From DQG towards DQG+T1+T2, one inequality at a time: BBr₂ with B–Br1 at 2.3 Å, (7e, 7o)

The model geometry is C2v, with these bond lengths in Å: each B–Br 1.88. Angle: Br1–B–Br2 126°. From there B–Br1 is set to 2.3 Å, the pieces moving rigidly. H is the Coulomb Hamiltonian of 7 electrons in the 7 natural orbitals of a ²A′ CASSCF/cc-pVDZ solution, with 34 inner orbitals (25 a′, 9 a″) kept full. This finite model is defined by its integrals in double precision, and its lower bounds say nothing about the continuum.

Orbitals (Cs labels; main atomic weights):
1 (a″): Br2 4pπ
2 (a′): σ(B–Br2); Br2 4p 66%, B 2s 17%
3 (a′): σ(B–Br1); Br1 4p 62%, B 2p 18%
4 (a′): on B; B 2p 50%, B 2s 35%
5 (a′): σ*(B–Br1); B 2p 47%, Br1 4p 28%
6 (a′): σ*(B–Br2); B 2p 37%, Br2 4p 25%, non-valence 24%
7 (a″): π*(B–Br2); B 2p 56%, Br2 4p 8%, non-valence 34%

The determinant Φ with occupations |2221000⟩ and unpaired spins up lies at −5169.4302 hartree. E is H's lowest doublet eigenvalue, in millihartree (mEh) from there, and −E will be called the correlation energy. Starting from the DQG lower bound, how much does each short violated inequality of type T1 or T2 buy?

Energy bounds are rounded outwards (lower ones down, upper ones up). The gaps and percentages that follow come from the printed numbers.

⟨H⟩ is linear in the one- and two-electron density matrices (the moments), so its minimum under conditions that every state obeys is a lower bound, here certified in interval arithmetic. The minimizing moments are called the optimum. With annihilators a, occupations n = a†a and their total N, ⟨B†B⟩ ≥ 0 for any linear combination B of monomials aa (D), a†a† (Q) or a†a (G). For aaa (T1) or a†aa (T2), the three-electron terms cancel in ⟨B†B + BB†⟩ ≥ 0. With S_z = S = 1/2, the sum rules are ⟨X(N↑ − 4)⟩ = ⟨X(N↓ − 3)⟩ = ⟨XS₊⟩ = 0 for X = 1 or a†a.

Full CI (404 ²A′ functions) gives a state Ψ with the leading weights |2221000⟩ 0.950, |2201200⟩ 0.014, |1121011⟩ 0.0076, |2021020⟩ 0.0049, |0221002⟩ 0.0036, |2202100⟩ 0.0032 and occupations 1.980, 1.971, 1.955, 1.002, 0.044, 0.025, 0.024. Ψ proves E ≤ −54.2805 and is numerically exact, so a lower bound's gap to that is its own slack. DQG gives E ≥ −59.49, a gap of 9.6% of the correlation energy, and DQG+T1+T2 gives E ≥ −54.4110 (0.24%, in 6.9 s). Each step below finds a few monomials that expose a violation in the last optimum, imposes the condition on all their combinations (a small block of its matrix), and minimizes again. Progress is given as a share of the way from DQG to DQG+T1+T2. Moments are uncertified, and those of the DQG optimum include the occupations 1.974, 1.968, 1.950, 1.001, 0.050, 0.029, 0.029.

Step 1. The optimum violates T2 on orbitals 1 [Br2 4pπ], 2 [σ(B–Br2)], 6 [σ*(B–Br2)] and 7 [π*(B–Br2)]. Take B₁ = a†₇↑a₇↓a₂↓ and B₂ = a†₆↑a₇↓a₁↓ (braces are anticommutators).
rounded mean of | Ψ | DQG
{B₁†, B₁} = n₂↓(1−n₇↑)n₇↓ + (1−n₂↓)n₇↑(1−n₇↓) = n₇↑ − n₂↓n₇↑ + n₂↓n₇↓ − n₇↑n₇↓ | 0.0051 | 0.0023
{B₂†, B₂} = n₁↓(1−n₆↑)n₇↓ + (1−n₁↓)n₆↑(1−n₇↓) | 0.0031 | −0.0003
{B₁†, B₂} = −[n₇↓ + (1−n₇↓)]a†₂↓a†₆↑a₇↑a₁↓ = −a†₂↓a†₆↑a₇↑a₁↓ | −0.0031 | −0.0043
The last column's −0.0003 for B₂ is already impossible, and the cross term makes it worse. For B = B₁ + B₂, ⟨B†B + BB†⟩ = 0.0023 − 0.0003 − 2×0.0043 = −0.0066, against 0.0020 in Ψ. Then E ≥ −59.30, up by 0.19, and 3.7% of the way.

Step 2. The optimum violates T1 on orbitals 1 [Br2 4pπ], 2 [σ(B–Br2)] and 7 [π*(B–Br2)]. Take B₁ = a₇↑a₂↓a₂↑ and B₂ = a₇↑a₁↓a₁↑.
rounded mean of | Ψ | after step 1
{B₁†, B₁} = n₂↑n₂↓n₇↑ + (1−n₂↑)(1−n₂↓)(1−n₇↑) = 1 − n₂↑ − n₂↓ − n₇↑ + n₂↑n₂↓ + n₂↑n₇↑ + n₂↓n₇↑ | 0.0111 | 0.0109
{B₂†, B₂} = n₁↑n₁↓n₇↑ + (1−n₁↑)(1−n₁↓)(1−n₇↑) | 0.0031 | 0.0004
{B₁†, B₂} = [n₇↑ + (1−n₇↑)]a†₂↑a†₂↓a₁↓a₁↑ = a†₂↑a†₂↓a₁↓a₁↑ | 0.0049 | 0.0061
In the last column the cross term's size exceeds the Cauchy–Schwarz limit √(0.0109×0.0004) = 0.0021. For B = B₁ − 2B₂, ⟨B†B + BB†⟩ = 0.0109 + 4×0.0004 − 4×0.0061 = −0.0119, against 0.0039 in Ψ. Then E ≥ −59.22, up by 0.08, and 5.3% of the way.

Step 3. The optimum violates T2 on orbitals 1 [Br2 4pπ], 4 [on B] and 7 [π*(B–Br2)]. Take B₁ = a†₄↑a₇↓a₄↓ and B₂ = a†₇↑a₇↓a₁↓.
rounded mean of | Ψ | after step 2
{B₁†, B₁} = (1−n₄↑)n₄↓n₇↓ + n₄↑(1−n₄↓)(1−n₇↓) = n₄↑ − n₄↑n₄↓ − n₄↑n₇↓ + n₄↓n₇↓ | 0.9791 | 0.9769
{B₂†, B₂} = n₁↓(1−n₇↑)n₇↓ + (1−n₁↓)n₇↑(1−n₇↓) | 0.0004 | 0.0000
{B₁†, B₂} = −[n₇↓ + (1−n₇↓)]a†₄↓a†₇↑a₄↑a₁↓ = −a†₄↓a†₇↑a₄↑a₁↓ | 0.0163 | 0.0398
In the last column B₂ has a mean square of about zero, which by Cauchy–Schwarz leaves no room for such a cross term. For B = B₁ − 16B₂, ⟨B†B + BB†⟩ = 0.9769 + 256×0.0000 − 32×0.0398 = −0.2967, against 0.5599 in Ψ. Then E ≥ −59.18, up by 0.04, and 6.1% of the way.

Step 4. The optimum violates T2 on orbitals 2 [σ(B–Br2)], 4 [on B], 5 [σ*(B–Br1)] and 6 [σ*(B–Br2)]. Take B₁ = a†₅↓a₄↑a₂↑ and B₂ = a†₂↓a₆↑a₂↑.
rounded mean of | Ψ | after step 3
{B₁†, B₁} = n₂↑n₄↑(1−n₅↓) + (1−n₂↑)(1−n₄↑)n₅↓ = n₅↓ + n₂↑n₄↑ − n₂↑n₅↓ − n₄↑n₅↓ | 0.9644 | 0.9667
{B₂†, B₂} = n₂↑(1−n₂↓)n₆↑ + (1−n₂↑)n₂↓(1−n₆↑) | 0.0012 | 0.0006
{B₁†, B₂} = −[n₂↑ + (1−n₂↑)]a†₂↓a†₄↑a₆↑a₅↓ = −a†₂↓a†₄↑a₆↑a₅↓ | −0.0145 | −0.0445
In the last column the cross term's size exceeds the Cauchy–Schwarz limit √(0.9667×0.0006) = 0.0241. For B = B₁ + 15B₂, ⟨B†B + BB†⟩ = 0.9667 + 225×0.0006 − 30×0.0445 = −0.2333, against 0.7994 in Ψ. Then E ≥ −59.15, up by 0.03, and 6.7% of the way.

Step 5. The optimum violates T2 on orbitals 1 [Br2 4pπ], 2 [σ(B–Br2)], 6 [σ*(B–Br2)] and 7 [π*(B–Br2)]. Take B₁ = a†₇↑a₇↓a₂↑ and B₂ = a†₆↓a₇↓a₁↓.
rounded mean of | Ψ | after step 4
{B₁†, B₁} = n₂↑(1−n₇↑)n₇↓ + (1−n₂↑)n₇↑(1−n₇↓) = n₇↑ − n₂↑n₇↑ + n₂↑n₇↓ − n₇↑n₇↓ | 0.0052 | 0.0053
{B₂†, B₂} = n₁↓(1−n₆↓)n₇↓ + (1−n₁↓)n₆↓(1−n₇↓) | 0.0031 | 0.0025
{B₁†, B₂} = −[n₇↓ + (1−n₇↓)]a†₂↑a†₆↓a₇↑a₁↓ = −a†₂↑a†₆↓a₇↑a₁↓ | 0.0032 | 0.0048
In the last column the cross term's size exceeds the Cauchy–Schwarz limit √(0.0053×0.0025) = 0.0036. For B = B₁ − B₂, ⟨B†B + BB†⟩ = 0.0053 + 0.0025 − 2×0.0048 = −0.0018, against 0.0019 in Ψ. Then E ≥ −59.12, up by 0.03, and 7.3% of the way.

Step 6. The optimum violates T2 on orbitals 1 [Br2 4pπ], 2 [σ(B–Br2)], 5 [σ*(B–Br1)], 6 [σ*(B–Br2)] and 7 [π*(B–Br2)]. Take B₁ = a†₁↓a₅↑a₂↑, B₂ = a†₂↓a₇↑a₂↑ and B₃ = a†₁↓a₆↑a₂↑.
rounded mean of | Ψ | after step 5
{B₁†, B₁} = (1−n₁↓)n₂↑n₅↑ + n₁↓(1−n₂↑)(1−n₅↑) = n₁↓ − n₁↓n₂↑ − n₁↓n₅↑ + n₂↑n₅↑ | 0.0107 | 0.0085
{B₂†, B₂} = n₂↑(1−n₂↓)n₇↑ + (1−n₂↑)n₂↓(1−n₇↑) | 0.0055 | 0.0042
{B₃†, B₃} = (1−n₁↓)n₂↑n₆↑ + n₁↓(1−n₂↑)(1−n₆↑) | 0.0040 | 0.0041
{B₁†, B₂} = −[n₂↑ + (1−n₂↑)]a†₂↓a†₅↑a₇↑a₁↓ = −a†₂↓a†₅↑a₇↑a₁↓ | 0.0009 | 0.0015
{B₁†, B₃} = [(1−n₁↓)n₂↑ − n₁↓(1−n₂↑)]a†₅↑a₆↑ = −(n₁↓ − n₂↑)a†₅↑a₆↑ | 0.0020 | 0.0036
{B₂†, B₃} = −[n₂↑ + (1−n₂↑)]a†₁↓a†₇↑a₆↑a₂↓ = −a†₁↓a†₇↑a₆↑a₂↓ | −0.0031 | −0.0041
For B = B₁ − 2B₂ − 2B₃, the last column gives ⟨B†B + BB†⟩ = 0.0085 + 4×0.0042 + 4×0.0041 − 4×0.0015 − 4×0.0036 − 8×0.0041 = −0.0115, against 0.0123 in Ψ. Then E ≥ −59.10, up by 0.02, and 7.7% of the way.

Step 7. The optimum violates T2 on orbitals 1 [Br2 4pπ], 3 [σ(B–Br1)] and 4 [on B]. Take B₁ = a†₃↑a₃↓a₁↓ and B₂ = a†₄↑a₃↓a₁↓.
rounded mean of | Ψ | after step 6
{B₁†, B₁} = n₁↓(1−n₃↑)n₃↓ + (1−n₁↓)n₃↑(1−n₃↓) = n₃↑ − n₁↓n₃↑ + n₁↓n₃↓ − n₃↑n₃↓ | 0.0014 | 0.0015
{B₂†, B₂} = n₁↓n₃↓(1−n₄↑) + (1−n₁↓)(1−n₃↓)n₄↑ | 0.0017 | 0.0011
{B₁†, B₂} = −[n₁↓n₃↓ − (1−n₁↓)(1−n₃↓)]a†₄↑a₃↑ = (1 − n₁↓ − n₃↓)a†₄↑a₃↑ | 0.0003 | −0.0020
In the last column the cross term's size exceeds the Cauchy–Schwarz limit √(0.0015×0.0011) = 0.0013. For B = B₁ + B₂, ⟨B†B + BB†⟩ = 0.0015 + 0.0011 − 2×0.0020 = −0.0014, against 0.0037 in Ψ. Then E ≥ −59.09, up by 0.01, and 7.9% of the way.

Step 8. The optimum violates T2 on orbitals 1 [Br2 4pπ], 3 [σ(B–Br1)], 4 [on B], 5 [σ*(B–Br1)] and 7 [π*(B–Br2)]. Take B₁ = a†₄↑a₇↓a₄↓, B₂ = a†₅↑a₇↓a₃↓ and B₃ = a†₇↑a₇↓a₁↓.
rounded mean of | Ψ | after step 7
{B₁†, B₁} = (1−n₄↑)n₄↓n₇↓ + n₄↑(1−n₄↓)(1−n₇↓) = n₄↑ − n₄↑n₄↓ − n₄↑n₇↓ + n₄↓n₇↓ | 0.9791 | 0.9768
{B₂†, B₂} = n₃↓(1−n₅↑)n₇↓ + (1−n₃↓)n₅↑(1−n₇↓) | 0.0321 | 0.0311
{B₃†, B₃} = n₁↓(1−n₇↑)n₇↓ + (1−n₁↓)n₇↑(1−n₇↓) | 0.0004 | 0.0015
{B₁†, B₂} = −[n₇↓ + (1−n₇↓)]a†₄↓a†₅↑a₄↑a₃↓ = −a†₄↓a†₅↑a₄↑a₃↓ | 0.0384 | 0.0423
{B₁†, B₃} = −[n₇↓ + (1−n₇↓)]a†₄↓a†₇↑a₄↑a₁↓ = −a†₄↓a†₇↑a₄↑a₁↓ | 0.0163 | 0.0380
{B₂†, B₃} = −[n₇↓ + (1−n₇↓)]a†₃↓a†₇↑a₅↑a₁↓ = −a†₃↓a†₇↑a₅↑a₁↓ | −0.0004 | −0.0044
For B = B₁ − 3B₂ − 15B₃, the last column gives ⟨B†B + BB†⟩ = 0.9768 + 9×0.0311 + 225×0.0015 − 6×0.0423 − 30×0.0380 − 90×0.0044 = −0.1956, against 0.6026 in Ψ. Then E ≥ −59.04, up by 0.05, and 8.9% of the way.

Some later steps, taken in the same way:
step | type | the block's lowest eigenvalue | E ≥ | of the way | gap over −E
10 | T2 | −0.00098 | −59.02 | 9.3% | 8.7%
15 | T1 | −0.00087 | −58.99 | 9.8% | 8.7%
20 | T1 | −0.00081 | −58.92 | 11% | 8.5%
30 | T2 | −0.00052 | −58.86 | 12% | 8.4%
40 | T1 | −0.00030 | −58.74 | 15% | 8.2%

At step 10, withdrawing the block of step 1, 2, 3, 4, 5, 6, 7 or 8 would cost 0.02, 0.10, under 0.01, 0.01, 0.03, 0.05, under 0.01 or 0.06 mEh. After step 40, the whole matrices still have an eigenvalue of −0.0045 in T1 and −0.0081 in T2.